Certifying the spin gap of tetradecaheptaene in the Hubbard model

The molecule is C₁₄H₁₆, with the SMILES C=CC=CC=CC=CC=CC=CC=C. Its 14 carbons, numbered in that order, have one π orbital each, and the 13 bonds are 1–2–…–14. The Hamiltonian is H = −t Σ hᵢⱼ + U Σ nᵢ↑nᵢ↓, where hᵢⱼ = Σσ (c†ᵢσ cⱼσ + h.c.) hops along a bond. Here t = 1 and U = 2, so energies are in units of t.

For 14 π electrons in this finite lattice model, E(M) is the lowest energy with Sᶻ = M, that is, with total spin at least M. Is the ground state a singlet, and by what margin?

Bounds are rounded outwards (lower ones down, upper ones up). Gaps and percentages come from the rounded numbers.

The Hückel levels are ±1.9563, ±1.8271, ±1.6180, ±1.3383, ±1, ±0.6180 and ±0.2091, so 14 free electrons close a shell below a gap of 0.4182. Atom by atom, the frontier orbitals are (0.36, 0.08, −0.35, −0.15, 0.32, 0.21, −0.27, −0.27, 0.21, 0.32, −0.15, −0.35, 0.08, 0.36) at −0.2091 and (0.36, −0.08, −0.35, 0.15, 0.32, −0.21, −0.27, 0.27, 0.21, −0.32, −0.15, 0.35, 0.08, −0.36) at 0.2091. Atoms 1, 3, 5, 7, 9, 11 and 13 form one sublattice, against seven in the other, so Lieb's theorem gives S = 0, but not the size of the gap.

Free electrons have −17.13 at M = 0 and −16.72 at M = 1. With the interaction, matrix-product states of bond dimension 200 give E(0) ≤ −11.279 and E(1) ≤ −10.998.

The trial states suggest Δ = E(1) − E(0) ≈ 0.281, but a positive lower bound on Δ needs a lower bound on E(1) above −11.279. We minimize ⟨H⟩ over moments for which ⟨A†B⟩ is a positive semidefinite matrix, and verify the dual solution in interval arithmetic. The sector enters as ⟨A†Z⟩ = 0 for Z = Σnᵢ − 14 and, for M = 1, the total Sᶻ − 1. Moments are averaged over particle–hole conjugation and the twofold symmetry of H. Rung 0 draws A and B from 1, cᵢσ, nᵢ, nᵢ↑nᵢ↓, cᵢ↑cᵢ↓ and the spins Sᵢ, and each later rung adds a family, all together with adjoints, spin-rotated images and i ↔ j.

rung | added | moments | seconds | E(0) ≥ | E(1) ≥ | Δ ≥ | Δ ≤
0 | – | 231 and 399 | 0.3 | −17.134 | −16.716 | −5.437 | 6.136
1 | nᵢ↓cᵢ↑ on the 14 atoms | 301 and 539 | 0.5 | −11.982 | −11.646 | −0.367 | 0.984
2 | Sᶻᵢcⱼ↑ + S⁻ᵢcⱼ↓ on the 13 bonds | 535 and 1019 | 1.9 | −11.611 | −11.310 | −0.031 | 0.613
3 | Sᶻᵢcₖ↑ + S⁻ᵢcₖ↓ on the 12 pairs i, k two bonds apart | 884 and 1727 | 7.1 | −11.496 | −11.238 | 0.041 | 0.498
4 | c†ᵢσ cⱼσ′ and cᵢσ cⱼσ′ on the 13 bonds | 1178 and 2401 | 15 | −11.482 | −11.221 | 0.058 | 0.484
5 | c†ⱼ↓cᵢ↑cᵢ↓ on the 13 bonds | 1648 and 3363 | 30 | −11.454 | −11.180 | 0.099 | 0.456

Rung 3 is the first to prove Δ > 0, and the last bracket is 127% as wide as the expected gap. So the ground state is a singlet, and these bounds put every other spin at least 0.099 higher. The differences of each rung's two lower bounds, 0.336, 0.301, 0.258, 0.261 and 0.274 from rung 1 on, are only estimates. At rung 3, a rotation-invariant mixture with only ⟨S²⟩ ≥ 2 has 884 moments and gives E(1) ≥ −11.495, a loss of 0.257.

Some uncertified moments at rung 5, beside the symmetry-averaged trial states', are:

moment | M = 0, optimum | M = 0, trial | M = 1, optimum | M = 1, trial
⟨Sᶻ₁⟩ | 0.000 | 0.000 | 0.174 | 0.182
⟨Sᶻ₂⟩ | 0.000 | 0.000 | −0.028 | −0.049
⟨Sᶻ₃⟩ | 0.000 | 0.000 | 0.139 | 0.167
⟨Sᶻ₄⟩ | 0.000 | 0.000 | 0.001 | −0.029
⟨Sᶻ₅⟩ | 0.000 | 0.000 | 0.104 | 0.132
⟨Sᶻ₆⟩ | 0.000 | 0.000 | 0.038 | 0.019
⟨Sᶻ₇⟩ | 0.000 | 0.000 | 0.071 | 0.078
⟨h₁₂⟩ | 1.512 | 1.574 | 1.408 | 1.456
⟨h₂₃⟩ | 0.990 | 0.926 | 1.080 | 1.054
⟨h₃₄⟩ | 1.331 | 1.398 | 1.163 | 1.161
⟨h₄₅⟩ | 1.082 | 1.014 | 1.217 | 1.254
⟨h₅₆⟩ | 1.282 | 1.357 | 1.091 | 1.029
⟨h₆₇⟩ | 1.109 | 1.039 | 1.257 | 1.345
⟨h₇₈⟩ | 1.270 | 1.347 | 1.075 | 0.985

For other values of U the first rungs give these lower bounds on Δ.

U | E(0) ≤ | E(1) ≤ | difference | rung 1 | rung 2 | rung 3 | rung 4
1 | −13.916 | −13.578 | 0.338 | 0.094 | 0.211 | 0.250 | 0.258
4 | −7.672 | −7.473 | 0.199 | −0.921 | −0.349 | −0.186 | −0.173
8 | −4.382 | −4.267 | 0.115 | −0.940 | −0.420 | −0.186 | −0.181
16 | −2.284 | −2.224 | 0.060 | −0.588 | −0.276 | −0.092 | −0.091